One electron on the bare nuclei of C₆H₅NO (SMILES O=Cc1cccnc1)

The 13 nuclei of C₆H₅NO are fixed by this idealized Z-matrix, in bohr and degrees:
O1
C2 O1 2.3
C3 C2 2.8 O1 122
C4 C3 2.65 C2 121 O1 0
C5 C4 2.65 C3 119 C2 180
C6 C5 2.6 C4 118 C3 0
N7 C6 2.55 C5 124 C4 0
C8 N7 2.55 C6 117 C5 0
H9 C2 2.1 O1 121 C3 180
H10 C4 2.05 C3 121 C2 0
H11 C5 2.05 C4 121 C3 180
H12 C6 2.05 C5 121 C4 180
H13 C8 2.05 C3 122 C2 0
One nonrelativistic electron in ℝ³ has H = −½Δ − Σ Zᵢ/rᵢ in atomic units. We enclose the deepest levels of this ion, C₆H₅NO⁵⁵⁺.

Bounds are rounded outwards (lower ones down, upper ones up). Percentages come from the printed numbers.

Near a nucleus Z, the other 12 attract by Φ + U₁ + U₂ + …, where the multipole Uₗ has the angular mean square (Mₗrˡ)²/(2l+1), so M₁ is the field. Its 1s level should be near e = −Z²/2 − Φ. Distances are shown rounded, but all sums use them unrounded.
O1: Φ = 6/2.3 + 6/4.47 + 6/5.39 + 6/8.04 + 6/9.41 + 7/9.000 + 6/6.79 + 1/3.83 + 1/4.91 + 1/9.35 + 1/11.4 + 1/7.45 ≈ 8.903, so e ≈ −40.903. The fields, 1.1 from C2, 0.30 from C3, 0.21 from C4, 0.13 from C8 and 8 more, combine to M₁ = 1.96; M₂ = 0.572 and M₃ = 0.219.
C2: Φ = 8/2.3 + 6/2.8 + 6/4.74 + 6/7.15 + 6/7.95 + 7/7.08 + 6/4.70 + 1/2.1 + 1/5.19 + 1/8.84 + 1/10.0 + 1/5.16 ≈ 11.820, so e ≈ −29.820. The fields, 1.5 from O1, 0.77 from C3, 0.27 from C8, 0.27 from C4 and 8 more, combine to M₁ = 1.30; M₂ = 0.751 and M₃ = 0.368.
C3: Φ = 8/4.47 + 6/2.8 + 6/2.65 + 6/4.57 + 6/5.16 + 7/4.54 + 6/2.60 + 1/4.19 + 1/4.10 + 1/6.44 + 1/7.20 + 1/4.08 ≈ 13.546, so e ≈ −31.546. The fields, 0.89 from C8, 0.85 from C4, 0.77 from C2, 0.40 from O1 and 8 more, combine to M₁ = 0.543; M₂ = 0.641 and M₃ = 0.278.
C4: Φ = 8/5.39 + 6/4.74 + 2×6/2.65 + 2×6/4.50 + 7/5.27 + 1/6.58 + 1/2.05 + 1/4.10 + 1/6.39 + 1/6.40 ≈ 12.465, so e ≈ −30.465. The fields, 0.85 from C3, 0.85 from C5, 0.30 from C6, 0.30 from C8 and 8 more, combine to M₁ = 1.41; M₂ = 0.560 and M₃ = 0.231.
C5: Φ = 8/8.04 + 6/7.15 + 6/4.57 + 6/2.65 + 6/2.6 + 7/4.55 + 6/5.16 + 1/8.76 + 1/4.08 + 1/2.05 + 1/4.06 + 1/7.21 ≈ 11.654, so e ≈ −29.654. The fields, 0.89 from C6, 0.85 from C4, 0.34 from N7, 0.29 from C3 and 8 more, combine to M₁ = 1.63; M₂ = 0.522 and M₃ = 0.251.
C6: Φ = 8/9.41 + 6/7.95 + 6/5.16 + 6/4.50 + 6/2.6 + 7/2.55 + 6/4.35 + 1/9.07 + 1/6.37 + 1/4.06 + 1/2.05 + 1/6.15 ≈ 11.698, so e ≈ −29.698. The fields, 1.1 from N7, 0.89 from C5, 0.32 from C8, 0.30 from C4 and 8 more, combine to M₁ = 1.68; M₂ = 0.581 and M₃ = 0.281.
N7: Φ = 8/9.000 + 6/7.08 + 6/4.54 + 6/5.27 + 6/4.55 + 2×6/2.55 + 1/7.65 + 1/7.32 + 1/6.39 + 1/3.89 + 1/3.87 ≈ 11.159, so e ≈ −35.659. The fields, 0.92 from C6, 0.92 from C8, 0.29 from C3, 0.29 from C5 and 8 more, combine to M₁ = 1.91; M₂ = 0.528 and M₃ = 0.248.
C8: Φ = 8/6.79 + 6/4.70 + 6/2.60 + 6/4.50 + 6/5.16 + 6/4.35 + 7/2.55 + 1/5.10 + 1/6.38 + 1/7.21 + 1/6.16 + 1/2.05 ≈ 12.524, so e ≈ −30.524. The fields, 1.1 from N7, 0.89 from C3, 0.32 from C6, 0.30 from C4 and 8 more, combine to M₁ = 1.52; M₂ = 0.634 and M₃ = 0.281.

Cutting space into disjoint balls and their exterior, with Neumann conditions, lowers every level. For a nucleus alone in a ball of radius d, the slopes of hydrogen's regular s and p solutions at Zd give floors, in units of Z²: O (d = 1) has its first two levels above −0.501×64 and −0.159×64; N (d = 0.8) has its first two levels above −0.503×49 and −0.181×49; C (d = 0.9) has its first two levels above −0.504×36 and −0.183×36; H (d = 0.6) has no level under −2.557. In C3's ball the others attract by at most Σ Z/(distance − 0.9) ≈ 8/3.57 + 6/1.9 + 6/1.75 + 6/3.67 + 6/4.26 + 7/3.64 + 6/1.70 + 1/3.29 + 1/3.20 + 1/5.54 + 1/6.30 + 1/3.18, which rounds up to 18.6. The exterior's potential is harmonic, so it is lowest on some ball's surface. For each ball, here are that attraction, the floors under its first two levels, and the floor under the potential on its surface.
ball | others | first | second | surface
O1 | 12.2 | −44.3 | −22.4 | −20.2
C2 | 16.5 | −34.7 | −23.1 | −23.2
C3 | 18.6 | −36.8 | −25.2 | −25.3
C4 | 16.9 | −35.1 | −23.5 | −23.6
C5 | 15.8 | −34.0 | −22.4 | −22.5
C6 | 16.1 | −34.3 | −22.7 | −22.8
N7 | 14.5 | −39.2 | −23.4 | −23.3
C8 | 17.2 | −35.4 | −23.8 | −23.9
H10 (the worst H) | 14.6 | −17.2 | – | −16.3
So at most 8 levels lie under ρ = −25.3, set by C3's surface, and the ground energy is at least −44.3, against −1568 for the united atom.

With that count, Temple's lower bound lies about σ²/(−25.3 − e) under the energy of a trial function with variance σ². A plain 1s has σ² ≈ M₁²/Z² + 9M₂²/2Z⁴ + 45M₃²/Z⁶. The factor 1 + Σ Uₗ(1/(lZ²) + r/((l+1)Z)), over l ≤ L, cancels those multipoles and gains about 9M₁²/4Z⁴ + 15M₂²/2Z⁶ + 525M₃²/8Z⁸.
O1: σ² ≈ 1.96²/64 + 0.572²/910 + 0.219²/5825 ≈ 0.060, and with every remainder bounded it is at most 0.061, costing 0.061/15.6 = 0.0039. Polarizing gains 0.0021 + 9.4×10⁻⁶ + 1.9×10⁻⁷, and leaves σ² ≤ 0.00055, 4.9×10⁻⁵, 3.7×10⁻⁵ for L = 1, 2, 3.
C2: σ² ≈ 1.30²/36 + 0.751²/288 + 0.368²/1037 ≈ 0.049, and with every remainder bounded it is at most 0.050, costing 0.050/4.52 = 0.011. Polarizing gains 0.0029 + 9.1×10⁻⁵ + 5.3×10⁻⁶, and leaves σ² ≤ 0.0024, 0.00031, 0.00012 for L = 1, 2, 3.
C3: σ² ≈ 0.543²/36 + 0.641²/288 + 0.278²/1037 ≈ 0.0097, and with every remainder bounded it is at most 0.0098, costing 0.0098/6.25 = 0.0016. Polarizing gains 0.00051 + 6.6×10⁻⁵ + 3.0×10⁻⁶, and leaves σ² ≤ 0.0016, 9.4×10⁻⁵, 1.1×10⁻⁵ for L = 1, 2, 3.
C4: σ² ≈ 1.41²/36 + 0.560²/288 + 0.231²/1037 ≈ 0.056, and with every remainder bounded it is at most 0.058, costing 0.058/5.17 = 0.011. Polarizing gains 0.0035 + 5.0×10⁻⁵ + 2.1×10⁻⁶, and leaves σ² ≤ 0.0015, 0.00019, 0.00012 for L = 1, 2, 3.
C5: σ² ≈ 1.63²/36 + 0.522²/288 + 0.251²/1037 ≈ 0.075, and with every remainder bounded it is at most 0.076, costing 0.076/4.35 = 0.017. Polarizing gains 0.0046 + 4.4×10⁻⁵ + 2.5×10⁻⁶, and leaves σ² ≤ 0.0015, 0.00027, 0.00019 for L = 1, 2, 3.
C6: σ² ≈ 1.68²/36 + 0.581²/288 + 0.281²/1037 ≈ 0.080, and with every remainder bounded it is at most 0.081, costing 0.081/4.40 = 0.018. Polarizing gains 0.0049 + 5.4×10⁻⁵ + 3.1×10⁻⁶, and leaves σ² ≤ 0.0017, 0.00032, 0.00022 for L = 1, 2, 3.
N7: σ² ≈ 1.91²/49 + 0.528²/534 + 0.248²/2614 ≈ 0.075, and with every remainder bounded it is at most 0.076, costing 0.076/10.4 = 0.0073. Polarizing gains 0.0034 + 1.8×10⁻⁵ + 7.0×10⁻⁷, and leaves σ² ≤ 0.00069, 0.00013, 9.0×10⁻⁵ for L = 1, 2, 3.
C8: σ² ≈ 1.52²/36 + 0.634²/288 + 0.281²/1037 ≈ 0.066, and with every remainder bounded it is at most 0.066, costing 0.066/5.22 = 0.013. Polarizing gains 0.0040 + 6.5×10⁻⁵ + 3.1×10⁻⁶, and leaves σ² ≤ 0.0018, 0.00026, 0.00016 for L = 1, 2, 3.

Lehmann's method treats the 8 functions together: if (H−λ)(H−ρ) is negative on the span of m of them, m levels lie between λ and ρ. Terms between sites are bounded by Cauchy–Schwarz. This and Ritz's upper bounds take 1.4 s of interval arithmetic. The table has each level's enclosure without polarization, its widths before rounding as L grows, and the best enclosure.
level | near | L=0 | widths at L=1, 2, 3 | best | width/Φ
1 | O1 | [−40.9070, −40.9030] | 3×10⁻⁵, 3×10⁻⁶, 2×10⁻⁶ | [−40.905214, −40.905211] | 3×10⁻⁵%
2 | N7 | [−35.6660, −35.6586] | 6×10⁻⁵, 1×10⁻⁵, 8×10⁻⁶ | [−35.662087, −35.662078] | 8×10⁻⁵%
3 | C3 | [−31.5478, −31.5461] | 0.0003, 2×10⁻⁵, 2×10⁻⁶ | [−31.546712, −31.546709] | 2×10⁻⁵%
4 | C8 | [−30.537, −30.524] | 0.0003, 5×10⁻⁵, 3×10⁻⁵ | [−30.52831, −30.52827] | 0.0003%
5 | C4 | [−30.477, −30.465] | 0.0003, 3×10⁻⁵, 2×10⁻⁵ | [−30.46859, −30.46855] | 0.0003%
6 | C2 | [−29.832, −29.820] | 0.0005, 7×10⁻⁵, 3×10⁻⁵ | [−29.82344, −29.82341] | 0.0003%
7 | C6 | [−29.717, −29.698] | 0.0004, 0.0001, 8×10⁻⁵ | [−29.70331, −29.70322] | 0.0008%
8 | C5 | [−29.672, −29.653] | 0.0003, 9×10⁻⁵, 7×10⁻⁵ | [−29.65861, −29.65854] | 0.0006%

The C levels spread over at least 1.88, from C3 up to C5. To more digits C6's e is in [−29.6982582, −29.6982581], so level 7 lies between 0.00496 and 0.00506 below it. The balls' −44.3 was 8.3% too low.